Glauber dynamics of a lattice gas on the tetragonal lattice

Every site of the tetragonal lattice (each site has 4 in-plane bonds and 2 interlayer bonds) has a particle (●) or none (○). A configuration's weight has a factor 0 per in-plane bond with both ends occupied, 3/2 per interlayer bond with both ends occupied and 1/8 per particle. At rate 1 each site is redrawn given the rest. Bound the generator's least nonzero decay rate Δ, for all large periodic systems whose sides are multiples of 6 cells.

All bounds and ranges are rounded outwards (lower limits down, upper ones up). The percentage width comes from the printed bounds.

Dobrushin's bound. A one-site difference between two coupled copies heals at rate 1. It spreads to a neighbour no faster than its influence, the total variation by which it changes that neighbour's law. So Δ ≥ 1 − Σ influence. Throughout, outside neighbours are treated as independent, even if shared or adjacent, which only adds cases. A site's law, as one neighbour (the partner) changes, with one row for each value of its odds:
other neighbours | odds ●:○ without the partner | P(●) if the partner is ●, ○ | influence
in-plane bond:
in-plane ●●●, interlayer ●● | 0:1 | 0, 0 | 0
in-plane ○○○, interlayer ●● | 9:32 | 0, 9/41 | 9/41
in-plane ○○○, interlayer ●○ | 3:16 | 0, 3/19 | 3/19
in-plane ○○○, interlayer ○○ | 1:8 | 0, 1/9 | 1/9
interlayer bond:
in-plane ●●●●, interlayer ● | 0:1 | 0, 0 | 0
in-plane ○○○○, interlayer ● | 3:16 | 9/41, 3/19 | 48/779
in-plane ○○○○, interlayer ○ | 1:8 | 3/19, 1/9 | 8/171
Here 1 − (4·9/41 + 2·48/779) is −1/779, so it fails.

Pairs. Minus the generator is a sum H of projectors hₓ = 1 − (conditional average over site x), which commute unless adjacent, so H² ≥ H + Σ{h,h′} over bonds. Also {h,h′} ≥ −c(h + h′), with c the two sites' maximal correlation given the rest. The largest distinct values:
bond | their odds without each other | joint weights | c²
in-plane | 9:32, 9:32 | [[0,9], [9,32]] | 81²/(9·41·9·41) = 81/1681
interlayer | 3:16, 3:16 | [[27,96], [96,512]] | 4608²/(123·608·123·608) = 2304/606841
So the largest c on each bond equals the largest influence, and this gains nothing on Dobrushin.

The coefficient of h may depend on the other sites, which h leaves alone. An exact check shows {h,h′} + ah + a′h′ ≥ 0 with these a, listed by the site's odds without its partner, for partner ●, ○ (a dash where h vanishes):
interlayer bond: 3:16 → −0.12, 0.14; 1:8 → −0.14, 0.1
in-plane bond: 9:32 → –, 0.22; 3:16 → –, 0.16; 1:8 → –, 0.12
Over its bonds, a site's a add up to −2·0.12 + 4·0.22 = 0.64 amid in-plane ○○○○, interlayer ●●; 0.14 − 0.14 + 4·0.16 = 0.64 amid in-plane ○○○○, interlayer ●○; 2·0.1 + 4·0.12 = 0.68 amid in-plane ○○○○, interlayer ○○. The largest possible sum is 0.68, so Δ ≥ 0.32.

Clusters. A semidefinite program shares the products in H² among the bonds and the connected sets of k sites, so that each set's Σb{h,h′} + Σah is ≥ 0 for every boundary. Then Δ ≥ 1 − Σa, summed over the sets that contain a site.
k | shapes | boundary cases | Δ ≥ (each a constant) | Δ ≥ (each a depends on the neighbours) | unknowns in the latter | seconds
2 | 2 | 14 | fails (≈ −0.0013) | 0.373 | 7 | 0.01
3 | 3 | 99 | 0.122 | 0.423 | 38 | 0.06
4 | 11 | 799 | 0.237 | 0.463 | 142 | 0.9
Without the positive products of non-neighbours, k = 4 gives 0.416.

Upper bound. Δ ≤ ⟨H²⟩/⟨H⟩ for any test function. Take Σεₓuₓ, with u = 1, 0 on ●, ○ and ε changing sign across in-plane bonds only. With dₓ = hₓuₓ, the ratio is 1 + 2Σ_bonds Re(ε*ε′)⟨dd′⟩/Σ_sites |ε|²⟨d²⟩. Each average lies between its extremes over all boundary conditions of a surrounding patch:
patch | ⟨d²⟩ | ⟨dd′⟩ in-plane | ⟨dd′⟩ interlayer | Δ ≤
12 sites (0.02 s) | 0.046 to 0.111 | 0.0027 to 0.012 | −0.00537 to −0.0013 | 0.880
14 sites (0.03 s) | 0.048 to 0.111 | 0.003 to 0.012 | −0.00537 to −0.0013 | 0.869
20 sites (1 s) | 0.063 to 0.105 | 0.0039 to 0.012 | −0.00537 to −0.00143 | 0.825
Per cell, the last is 1 + (−4·0.0039 − 2·0.00143)/(0.105). So 0.463 ≤ Δ ≤ 0.825, a width of 44% of the upper bound.